Four spin-½ fermions in a triple well, in one dimension

Four spin-½ fermions (ħ = m = 1) move in the continuum on the whole line, in the potential v(x) = −4/cosh²(x + 2.5) − 5/cosh²(x) − 4/cosh²(x − 2.5). They have the softened dipolar repulsion w(r) = 2/(r² + 0.5625)^(3/2). E is the lowest singlet, and E′ the lowest triplet.

Bounds, including those on v, orbital energies and Onsager's cost, are rounded outwards (lower ones down, upper ones up). Gaps come from the printed numbers.

Cutting the line at ±10 with Neumann conditions can only lower E, and v ≥ −0.001 outside. With one, two, three or four particles out there, their repulsion dropped and the rest bounded as below, the energy is at least −9.679 − 0.001 = −9.680, −6.899 − 2 × 0.001 = −6.901, −3.996 − 3 × 0.001 = −3.999 or −4 × 0.001 = −0.004. So a lower bound for |x| < 10 holds on the whole line, up to −9.680.

Inside the cuts, orbitals 1 to 5 have energies of at least −3.996, −3.101, −3.019, −2.040, −1.291. Dropping w gives E ≥ −2 × 3.996 − 2 × 3.101 = −14.194.

Onsager: w is positive definite, so the four particles with countercharges 0.6, 0.9 and 0.6 at −2.5, 0 and 2.5 have energy ≥ 0, self-terms included. In place of their repulsion, v gains 0.6w(|x + 2.5|) + 0.9w(|x|) + 0.6w(|x − 2.5|), at a cost of ½(4 + 0.6² + 0.9² + 0.6²)w(0) + 1.08w(2.5) + 0.36w(5) ≤ 13.236. The new levels inside the cuts give E ≥ −2 × 1.428 − 2 × 1.234 − 13.236 = −18.560, worse than dropping w.

A preliminary trial state gives E ≤ −10.8. Bazley's inequality w ≥ P[P(w + c)⁻¹P]⁻¹P − c holds for any projection P and shift c > 0. If P keeps the orbital products with energy under the cutoff −10.8 + 6c, all others stay at or above −10.8, and a finite matrix gives the bound. Projected singly, the pairs in the orbitals (1,1,2,2), even or odd under exchange, would trade means for harmonic means:
pair | number | ⟨w⟩ | 1/⟨1/(w + 0.2)⟩ − 0.2
(1,1) even | 1 | 2.631 | 1.451
(1,2) odd | 3 | 0.381 − 0.108 ≈ 0.273 | 0.156
(1,2) even | 1 | 0.381 + 0.108 ≈ 0.489 | 0.191
(2,2) even | 1 | 1.227 | 0.193
First order is about −14.194 + 2.631 + 3 × 0.273 + 0.489 + 1.227 ≈ −9.028. The cutoff −9.6 keeps 93 singlets and gives −11.269. The best trial state's main configurations in the first eight orbitals have these uncertified weights.
orbitals | energy | in that matrix's lowest state | in the best trial state
(1,1,2,2) | −2 × 3.996 − 2 × 3.101 = −14.194 | 0.4392 | 0.3973
(1,1,3,3) | −2 × 3.996 − 2 × 3.019 = −14.030 | 0.3913 | 0.3268
(1,1,2,4) | −2 × 3.996 − 3.101 − 2.040 = −13.133 | 0.0762 | 0.0649
(1,2,2,3) | −3.996 − 2 × 3.101 − 3.019 = −13.217 | 0.0107 | 0.0425
(1,1,3,5) | −2 × 3.996 − 3.019 − 1.291 = −12.302 | 0.0286 | 0.0302
(1,3,3,5) | −3.996 − 2 × 3.019 − 1.291 = −11.325 | 0.0095 | 0.0192
(2,2,4,4) | −2 × 3.101 − 2 × 2.040 = −10.282 | 0.0077 | 0.0190
all others | – | 0.0368 | 0.1001

Rayleigh–Ritz with walls at ±10 gives upper bounds, and gaps are relative to w's effect, 3.24.
c | cutoff | Neumann states | lower | upper | gap | time
0.2 | −9.6 | 93 | −11.27 | −10.81 | 14% | 90 ms
0.5 | −7.8 | 285 | −11.08 | −10.90 | 5.6% | 0.15 s
1 | −4.8 | 1319 | −10.994 | −10.951 | 1.3% | 1.1 s
So −10.994 ≤ E ≤ −10.951. The trial state has ⟨Σw⟩ ≈ 2.49 and largest natural occupations 1.857, 1.152, 0.844, 0.102, with 1.12, 1.76 and 1.12 particles nearest to x = −2.5, 0 and 2.5.

The same method encloses the other states.
state | bound without w (inside the cuts) | main orbitals and weight | lower | upper | minus E
lowest triplet | −14.112 | (1,1,2,3), 73% | −11.024 | −10.928 | [−0.073, 0.066]
lowest quintet | −12.156 | (1,2,3,4), 90% | −10.354 | −10.282 | [0.597, 0.712]

Other repulsions give:
w | E | E′ − E (≥ 0 by Lieb–Mattis)
0.2/(r² + 0.5625)^(3/2) | [−13.7578, −13.7510] | [0.0164, 0.0298]
0.5/(r² + 0.5625)^(3/2) | [−13.221, −13.196] | [0, 0.035]
1/(r² + 0.5625)^(3/2) | [−12.408, −12.359] | [0, 0.065]
3/(r² + 0.5625)^(3/2) | [−9.919, −9.838] | [0, 0.149]